A moment hierarchy for spins 5/2 on an 11-site fragment of the simple cubic lattice

All 11 sites have spin s = 5/2. H = Σ J Sᵢ·Sⱼ over 14 bonds:
J = 1 on 1–6, 2–3, 2–5, 3–4, 3–6, 4–7, 5–6, 5–8, 6–7, 6–9, 6–11, 7–10, 8–9, 9–10
It has 3.6×10⁸ states and 16 site symmetries. Enclose its ground-state energy E₀.

Bounds, including those in the coupled state's steps, are rounded outwards (lower ones down, upper ones up). Gaps and percentages come from the printed bounds.

Luttinger–Tisza. As a matrix, J + diag(μ) ⪰ 0 for μ = 1 on {1,11}, 2 on {2,4,8,10}, 3 on {3,5,7,9} and 6 on {6}. Then H + ½Σ μSᵢ² is a sum of squares, and E₀ ≥ −½Σ μ s(s+1) = −½(2×1×8.75 + 4×2×8.75 + 4×3×8.75 + 6×8.75) ≥ −122.500. With s² instead, unentangled states have ⟨H⟩ ≥ −87.500.

Or split H into solvable pieces and their symmetry images, and add up the minima. S(A) sums the spins on the sites A:
  S₃·S(2,4,6) ≥ −(5/2)×(15/2 + 1) = −21.25; likewise S₅·S(2,6,8), S₇·S(4,6,10) and S₉·S(6,8,10)
  S₆·S(1,11) ≥ −(5/2)×(5 + 1) = −15
So E₀ ≥ −4×21.25 − 15 = −100. Luttinger–Tisza's optimum would make S₃·S(2,4,6) ≈ −26.2, below its minimum.

From above, couple spins of sizes a and b to c (a ⊗ b → c), step by step. In a coupled state Sᵢ acts as gᵢS(A) (projection theorem), with g = 1 at first. Joining A to B adds the energy K times the product S(A)·S(B), where K = Σ J gᵢgⱼ over the bonds between them:
  Align S(1,5,9,11) to 10: g = 1/4.
  Align S(4,6,10) to 15/2: g = 1/3.
  S(1,5,9,11) with S₈, 10 ⊗ 5/2 → 15/2: product (63.75 − 110 − 8.75)/2 = −27.5, K = 2×1×(1/4) = 0.5, energy −13.75; g scales by (110 − 27.5)/63.75 = 22/17 and −5/17.
  S(1,5,8,9,11) with S₃, 15/2 ⊗ 5/2 → 10: product (110 − 63.75 − 8.75)/2 = 18.75, K = 0, energy 0; g scales by (63.75 + 18.75)/110 = 3/4 and 1/4.
  S(1,3,5,8,9,11) with S₂, 10 ⊗ 5/2 → 15/2: product (63.75 − 110 − 8.75)/2 = −27.5, K = 1×(1/4) + 1×(33/136) = 67/136, energy −3685/272; g scales by (110 − 27.5)/63.75 = 22/17 and −5/17.
  S(1,2,3,5,8,9,11) with S₇, 15/2 ⊗ 5/2 → 10: product (110 − 63.75 − 8.75)/2 = 18.75, K = 0, energy 0; g scales by (63.75 + 18.75)/110 = 3/4 and 1/4.
  S(1,2,3,5,7,8,9,11) with S(4,6,10), 10 ⊗ 15/2 → 5/2: product (8.75 − 110 − 63.75)/2 = −82.5, K = 5×1×(1089/4624)×(1/3) + 2×1×(33/136)×(1/3) + 3×1×(1/4)×(1/3) = 3719/4624, energy < −66.35326.
So E₀ ≤ −13.75 − 3685/272 − 66.35326 < −93.651, with S = 5/2.

Matrix-product states of spin 5/2 keeping 10, 30, 100 and 300 multiplets (5 s) certify E₀ ≤ −92.196, −92.940, −96.0756 and −96.0756. From below, minimize ⟨H⟩ over moments that obey ⟨O†O⟩ ≥ 0 for O in a growing span of operators, and two commutator conditions that any ground state meets. Quadratics are Sᵢ·Sⱼ, Sᵢ×Sⱼ and the symmetric traceless tensors SᵢᵃSⱼᵇ (also with i = j). Gaps are relative to the best trial energy, −96.0756:
  the identity and the 11 spins, which is Luttinger–Tisza with the best μ (12 moments, <0.1 s): E₀ ≥ −122.500, gap 28%
  + quadratics on the 14 bonds (70 moments, <0.1 s): E₀ ≥ −96.977, gap 0.94%
  + quadratics on 37 pairs within distance 2 (176 moments, 0.1 s): E₀ ≥ −96.208, gap 0.14%
  + quadratics on all 55 pairs (201 moments, 0.2 s): E₀ ≥ −96.188, gap 0.12%
  + ⟨[H, Sᵢ·Sⱼ×Sₖ]⟩ = 0 (201 moments, 0.1 s): E₀ ≥ −96.181, gap 0.11%
  + ⟨[O†, [H, O]]⟩ ≥ 0 (201 moments, 0.5 s): E₀ ≥ −96.162, gap 0.090%
  + Sᵢ(Sⱼ·Sₖ) and Sᵢ·Sⱼ×Sₖ on connected sites (685 moments, 0.8 s): E₀ ≥ −96.0794, gap 0.0040%
So −8.73450 ≤ E₀/11 ≤ −8.73414. Entanglement gains at least −87.5 + 96.0756 = 8.5756, and the enclosure's width, 0.0038, is 0.044% of that.

The quadratics gain 26.312 in reaching −96.188. That bound falls to −98.137 (7% of the gain lost) without Sᵢ·Sⱼ, falls to −114.023 (68% of the gain lost) without Sᵢ×Sⱼ and barely changes without the tensors.

Uncertified mean ⟨Sᵢ·Sⱼ⟩ in the last relaxation (trial state in brackets), for 41 of the 55 pairs:
  distance 1: −6.75 (−6.75) on 2 pairs like 1–6, −7.11 (−7.11) on 8 pairs like 2–3, −6.43 (−6.43) on 4 pairs like 3–6
  distance 2: 5.96 (5.96) on 8 pairs like 1–3, 6.25 (6.25) on 1–11, 5.98 (5.98) on 4 pairs like 2–4, 6.08 (6.08) on 4 pairs like 2–6
  distance 3: −6.22 (−6.22) on 8 pairs like 1–2
  distance 4: 5.72 (5.72) on 2 pairs like 2–10
The pieces' gap of 4.1% arises as the trial state's unrounded correlations give S₃·S(2,4,6) ≈ −20.64 against −21.25 and S₆·S(1,11) ≈ −13.5 against −15.

With ⟨H⟩ at most the trial energy, quadratics and commutators certify that in any ground state ⟨Sᵢ·Sⱼ⟩, averaged over the 4 pairs like 3–6, is in [−6.45, −6.37], below the unentangled limit −6.25. Likewise 8.5 ≤ S(S+1) ≤ 9.6, so the total spin is 5/2. As no loop is frustrated, Lieb–Mattis agrees.